Flux 0 or π in the spinless t–V model on a chain with pentagons, hexagons and five sites per cell

Spinless fermions move on an infinite one-dimensional lattice with sites A, B, C, D and E in each cell. Each cell's bonds, with the far end's cell offset in brackets, are of four types:
  α: A–E
  β: B–C, B–C(1)
  γ: C–E, A–C(1)
  δ: D–E, D–A(1)
Coordination numbers are 3 for A and E, 2 for B and D, and 4 for C.

  H = Σ_bonds [−t T_ij + V n_i n_j],

with T_ij = c†_i c_j + h.c. and n_i = c†_i c_i. Here t = 1 and V = 6. In a second model t has the opposite sign on B–C, in every cell. Which has the lower ground-state energy per site e, at n = 1/10, 1/5, 2/5, 3/5 and 4/5 fermions per site?

Bounds are rounded outwards (lower ones down, upper ones up), and a tiny safety margin can shift even round values. Gaps come from the printed numbers.

Only the product of signs around a ring matters. The mean diagonal element of the k-th power of the matrix −t_ij sums closed walks of k steps. For k = 2 to 7 it is 2.8, 0, 14, −2, 84.4 and −36.4 in the first model, and 2.8, 0, 14, 2, 84.4 and 36.4 in the second, so rings of five sites tell them apart.

Lower bounds come from Anderson's argument. In a symmetry-averaged state equivalent terms have equal means, so one cell of H − μ Σ n_i has the same mean as any cluster operator h with the same total coefficient for each type of term. That mean is at least the lowest level of h over all particle numbers. The equivalent sites are A ~ E. In the second model the symmetries may change signs of c, so within a type a hopping on a reversed bond counts with a minus sign. The coefficients are optimized on the sites A0 B0 C0 D0 E0 C1, and then on D0 E0 A1 B1 C1 D1 E1 A2 B2 C2 D2 E2 C3, in 3 s a point. Sites are named by position, so B1 is site B of cell 1. Upper bounds are from matrix-product states of bond dimension up to 56. The gap between the two is given relative to the energy that the upper bound gains over uncorrelated sites, filled at random.

For the first model at n = 2/5, with sites numbered from 1 as listed, the coefficients on six sites, at μ = 0.5, round to
  h = −T_15 − 1.68 T_23 − 0.32 T_26 − 0.62 T_16 − 1.38 T_35 − 2 T_45 + 6 n_1 n_5 + 6.82 n_2 n_3 + 5.18 n_2 n_6 + 1.54 n_1 n_6 + 10.46 n_3 n_5 + 12 n_4 n_5 − 0.98 n_1 − 0.02 n_5 − 0.5 n_2 + 0.26 n_3 − 0.76 n_6 − 0.5 n_4.
With 0, 1, 2, … fermions the lowest levels are about 0.00, −3.04, −4.043, −4.034, −1.42, 10.61, 39.50. The proved minimum gives e ≥ [−4.0427 + 0.5 × 2]/5 ≥ −0.6086. A separate certificate, not shown, has less rounded coefficients, and its own minimum over all particle numbers gives −0.6083.

For the second, the coefficients on six sites, at μ = 0.95, round to
  h = −T_15 + 1.62 T_23 − 0.38 T_26 − 0.25 T_16 − 1.75 T_35 − 2 T_45 + 6 n_1 n_5 + 8.73 n_2 n_3 + 3.27 n_2 n_6 + 1.66 n_1 n_6 + 10.34 n_3 n_5 + 12 n_4 n_5 − 1.25 n_1 − 0.65 n_5 − 0.95 n_2 − 0.07 n_3 − 0.88 n_6 − 0.95 n_4.
The levels are about 0.00, −3.68, −5.031, −5.032, −2.80, 8.95, 37.25. The proved minimum gives e ≥ [−5.0317 + 0.95 × 2]/5 ≥ −0.6264.

The table's other lower bounds, including all those on 13 sites, come from separate certificates that are not shown. Unless stated otherwise, what follows uses the better lower bound in each row.
n | model | lower bound, 6 sites | lower bound, 13 sites | upper bound | uncorrelated sites | gap
1/10 | first | −0.2944 | −0.2766 | −0.2636 | 0.0840 | 3.7%
1/10 | second | −0.2563 | −0.2459 | −0.2382 | 0.0840 | 2.4%
1/5 | first | −0.5066 | −0.4084 | −0.3838 | 0.3360 | 3.4%
1/5 | second | −0.4855 | −0.4287 | −0.4070 | 0.3360 | 2.9%
2/5 | first | −0.6083 | −0.3948 | −0.3435 | 1.3440 | 3.0%
2/5 | second | −0.6264 | −0.3952 | −0.3430 | 1.3440 | 3.1%
3/5 | first | 0.7164 | 0.8254 | 0.8438 | 3.0240 | 0.84%
3/5 | second | 0.7149 | 0.8240 | 0.8419 | 3.0240 | 0.82%
4/5 | first | 3.5129 | 3.5143 | 3.5144 | 5.3760 | 0.0054%
4/5 | second | 3.5127 | 3.5146 | 3.5147 | 5.3760 | 0.0054%

The second energy minus the first lies, at
  n = 1/10: between −0.2459 + 0.2636 = 0.0177 and −0.2382 + 0.2766 = 0.0384, so the first model is lower.
  n = 1/5: between −0.4287 + 0.3838 = −0.0449 and −0.4070 + 0.4084 = 0.0014, so these bounds do not decide. The trial energies differ by −0.0232.
  n = 2/5: between −0.3952 + 0.3435 = −0.0517 and −0.3430 + 0.3948 = 0.0518, so these bounds do not decide. The trial energies differ by 0.0005.
  n = 3/5: between 0.8240 − 0.8438 = −0.0198 and 0.8419 − 0.8254 = 0.0165, so these bounds do not decide. The trial energies differ by −0.0019.
  n = 4/5: between 3.5146 − 3.5144 = 0.0002 and 3.5147 − 3.5143 = 0.0004, so the first model is lower.
The 6-site bounds already decide n = 1/10.